A correlation in the lattice gas on the ruby lattice with two types of bond

The infinite ruby lattice has sites A to F in each cell (x,y). With a bare letter meaning cell 0, the bonds of type 1 are the translates of A–D(−1,0), A–E(0,−1), B–D, B–F(0,−1), C–E and C–F(−1,0); those of type 2 are the translates of A–B, A–C, B–C, D–E, D–F and E–F. Each site holds n = 0 or 1 particles. The Boltzmann weight has a factor (1/6)^(nᵢnⱼ) for each bond of type 1, 2^(nᵢnⱼ) for each bond of type 2 and 2^nᵢ for each site. Bound ⟨nᵢnⱼ⟩ on sites E and F, averaged over the lattice's symmetries, in any periodic Gibbs state.

Bounds are rounded outwards (lower ones down, upper ones up), and the gaps between them come from the printed numbers.

Averaging over lattice symmetries keeps a state Gibbs. In a Gibbs state any finite set of free sites has Boltzmann probabilities given its boundary (the Dobrushin–Lanford–Ruelle equations), but the boundary's distribution is unknown. So any quantity's average lies between its least and greatest conditional mean, and terms that average to zero by symmetry may be added to it first. The tables give these conditional means, with one boundary state for each distinct row of means, and in each ⟨X⟩ is the wanted average.

Let site 0 = A be free, with the boundary 1 = D(−1,0), 2 = E(0,−1), 3 = B, 4 = C. Take X = (n₀n₃ + n₀n₄)/2, Y = (n₁ + n₂)/2, V = (n₃ + n₄)/2 and W = n₀. By symmetry ⟨Y⟩ = ⟨V⟩ and ⟨W⟩ = ⟨Y⟩.
boundary | odds 0:1 | X | Y | V | W | X + (3/4)(Y − V) + (1/8)(W − Y) | X + (31/30)(Y − V) + (16/25)(W − Y)
0000 | 1:2 | 0 | 0 | 0 | 2/3 | 0.083 | 0.427
0001 | 1:4 | 2/5 | 0 | 1/2 | 4/5 | 0.125 | 0.395
0011 | 1:8 | 8/9 | 0 | 1 | 8/9 | 0.250 | 0.424
0100 | 3:1 | 0 | 1/2 | 0 | 1/4 | 0.344 | 0.357
0101 | 3:2 | 1/5 | 1/2 | 1/2 | 2/5 | 0.188 | 0.136
0111 | 3:4 | 4/7 | 1/2 | 1 | 4/7 | 0.205 | 0.100
1100 | 18:1 | 0 | 1 | 0 | 1/19 | 0.632 | 1217/2850
1101 | 9:1 | 1/20 | 1 | 1/2 | 1/10 | 0.313 | −0.009
1111 | 9:2 | 2/11 | 1 | 1 | 2/11 | 7/88 | −0.342
X + (3/4)(Y − V) + (1/8)(W − Y) is least at 1111, so ⟨X⟩ ≥ 7/88. X + (31/30)(Y − V) + (16/25)(W − Y) is greatest at 1100, so ⟨X⟩ ≤ 1217/2850.

Let sites 0 = A and 1 = B be free, with the boundary 2 = D(−1,0), 3 = E(0,−1), 4 = C, 5 = D, 6 = F(0,−1). Take X = n₀n₁, Y = (n₀ + n₁)/2, V = (n₂ + n₃ + n₄ + n₅ + n₆)/5 and W = n₄. By symmetry ⟨Y⟩ = ⟨V⟩ and ⟨Y⟩ = ⟨W⟩.
boundary | odds 00:01:10:11 | X | Y | V | W | X − (11/16)(Y − V) + (3/19)(Y − W) | X − (16/31)(Y − V) + (5/21)(Y − W)
00000 | 1:2:2:8 | 8/13 | 10/13 | 0 | 0 | 0.208 | 0.402
00001 | 3:1:6:4 | 2/7 | 15/28 | 1/5 | 0 | 0.139497 | 0.240
00011 | 18:1:36:4 | 4/59 | 45/118 | 2/5 | 0 | 0.141 | 0.168
00100 | 1:4:4:32 | 32/41 | 36/41 | 1/5 | 1 | 0.295 | 0.401
00101 | 3:2:12:16 | 16/33 | 23/33 | 2/5 | 1 | 0.233 | 0.259
00111 | 9:1:36:8 | 4/27 | 53/108 | 3/5 | 1 | 0.143 | 0.083
01001 | 9:3:3:2 | 2/17 | 5/17 | 2/5 | 0 | 0.237 | 0.242
01011 | 54:3:18:2 | 2/77 | 25/154 | 3/5 | 0 | 0.352 | 0.291
01101 | 9:6:6:8 | 8/29 | 14/29 | 3/5 | 1 | 0.275 | 0.213
01111 | 27:3:18:4 | 1/13 | 29/104 | 4/5 | 1 | 0.321 | 0.174
11011 | 162:9:9:1 | 1/181 | 10/181 | 4/5 | 0 | 0.526 | 0.4031
11111 | 81:9:9:2 | 2/101 | 11/101 | 1 | 1 | 0.492 | 0.268
X − (11/16)(Y − V) + (3/19)(Y − W) is least at 00001, so ⟨X⟩ ≥ 0.1394. X − (16/31)(Y − V) + (5/21)(Y − W) is greatest at 11011, so ⟨X⟩ ≤ 0.4031.

Let sites 0 = A, 1 = B and 2 = C be free, with the boundary 3 = D(−1,0), 4 = E(0,−1), 5 = D, 6 = F(0,−1), 7 = E, 8 = F(−1,0). Take X = (n₀n₁ + n₀n₂ + n₁n₂)/3, Y = (n₀ + n₁ + n₂)/3, V = (n₃ + n₄ + n₅ + n₆ + n₇ + n₈)/6 and W = (n₃n₈ + n₄n₆ + n₅n₇)/3. By symmetry ⟨Y⟩ = ⟨V⟩ and ⟨X⟩ = ⟨W⟩.
boundary | odds 000:001:010:011:100:101:110:111 | X | Y | V | W | X − (3/7)(Y − V) | X − (5/6)(Y − V) + (3/7)(X − W)
000000 | 1:2:2:8:2:8:8:64 | 72/95 | 82/95 | 0 | 0 | 0.388 | 0.363
000001 | 3:1:6:4:6:4:24:32 | 8/15 | 173/240 | 1/6 | 0 | 0.296 | 0.300
000011 | 18:1:36:4:36:4:144:32 | 248/825 | 43/75 | 1/3 | 0 | 0.198 | 0.229
000101 | 9:3:3:2:18:12:12:16 | 74/225 | 124/225 | 1/3 | 0 | 0.236 | 0.288
000111 | 54:3:18:2:108:12:72:16 | 134/855 | 349/855 | 1/2 | 0 | 0.19607 | 0.300
001010 | 9:3:3:2:18:12:12:16 | 74/225 | 124/225 | 1/3 | 1/3 | 0.236 | 0.146
001011 | 54:3:18:2:108:12:72:16 | 134/855 | 349/855 | 1/2 | 1/3 | 0.19607 | 0.158
001111 | 162:9:9:1:324:36:36:8 | 97/1755 | 0.2917 | 2/3 | 1/3 | 0.216 | 0.249
010101 | 27:9:9:6:9:6:6:8 | 7/40 | 29/80 | 1/2 | 1/3 | 0.234 | 0.222
010111 | 162:9:54:6:54:6:36:8 | 24/335 | 79/335 | 2/3 | 1/3 | 0.256 | 0.319
011001 | 27:9:9:6:9:6:6:8 | 7/40 | 29/80 | 1/2 | 0 | 0.234 | 0.365
011110 | 162:54:9:6:54:36:6:8 | 24/335 | 79/335 | 2/3 | 2/3 | 0.256 | 0.176
011111 | 486:27:27:3:162:18:18:4 | 17/745 | 102/745 | 5/6 | 2/3 | 0.321 | 0.327
111111 | 1458:81:81:9:81:9:9:2 | 11/1730 | 101/1730 | 1 | 1 | 0.410 | 1769/4844
X − (3/7)(Y − V) is least at 000111 and 001011, so ⟨X⟩ ≥ 0.1960. X − (5/6)(Y − V) + (3/7)(X − W) is greatest at 111111, so ⟨X⟩ ≤ 1769/4844.

Using every such identity gives a linear program for the boundary states' probabilities. Each row below adds one set of free sites, which replaces any that it contains. Gaps are relative to |⟨nᵢnⱼ⟩|, which is 0.271 at the last row's midpoint.
region added | unknowns | ⟨nᵢnⱼ⟩ ≥ | ⟨nᵢnⱼ⟩ ≤ | gap | time
each single site | 10 | 0.144 | 0.411 | 99% | <0.01 s
A, B | 20 | 0.185 | 0.365 | 66% | <0.01 s
D(−1,0), A | 56 | 0.204 | 0.344 | 52% | 0.02 s
A, B, C | 52 | 0.210 | 0.342 | 49% | 0.02 s
E(0,−1), A, B | 80 | 0.218 | 0.342 | 46% | 0.03 s
E(0,−1), F(0,−1), A, B | 40 | 0.218 | 0.342 | 46% | 0.01 s
D(−1,0), F(−1,0), A, B, C | 72 | 0.234 | 0.314 | 30% | 0.03 s
D(−1,0), E(−1,0), F(−1,0), A, B, C | 76 | 0.236 | 0.311 | 28% | 0.03 s
B(−1,0), C(−1,0), D(−1,0), E(−1,0), F(−1,0), A, C | 212 | 0.246 | 0.299 | 20% | 0.3 s
D(0,−1), E(0,−1), F(0,−1), A(1,−1), B(1,−1), C(1,−1), A, B | 512 | 0.251 | 0.291 | 15% | 3 s

In row 8, the range is [0.088, 0.424] from one region and its own symmetries alone, [0.195, 0.359] with identities between single sites and [0.233, 0.313] with those between pairs. The largest shifts, in total variation, that each neighbour alone can cause in a site's distribution sum to as much as 2×5/12 + 2×6/35 ≈ 1.18, so Dobrushin's criterion does not apply. With the weight (1/6)^(nᵢnⱼ) changed to w^(nᵢnⱼ), row 8 gives [0.157, 0.315] at w = 1/20, [0.192, 0.310] at w = 1/10, [0.291, 0.330] at w = 1/4 and [0.394, 0.402] at w = 2/5.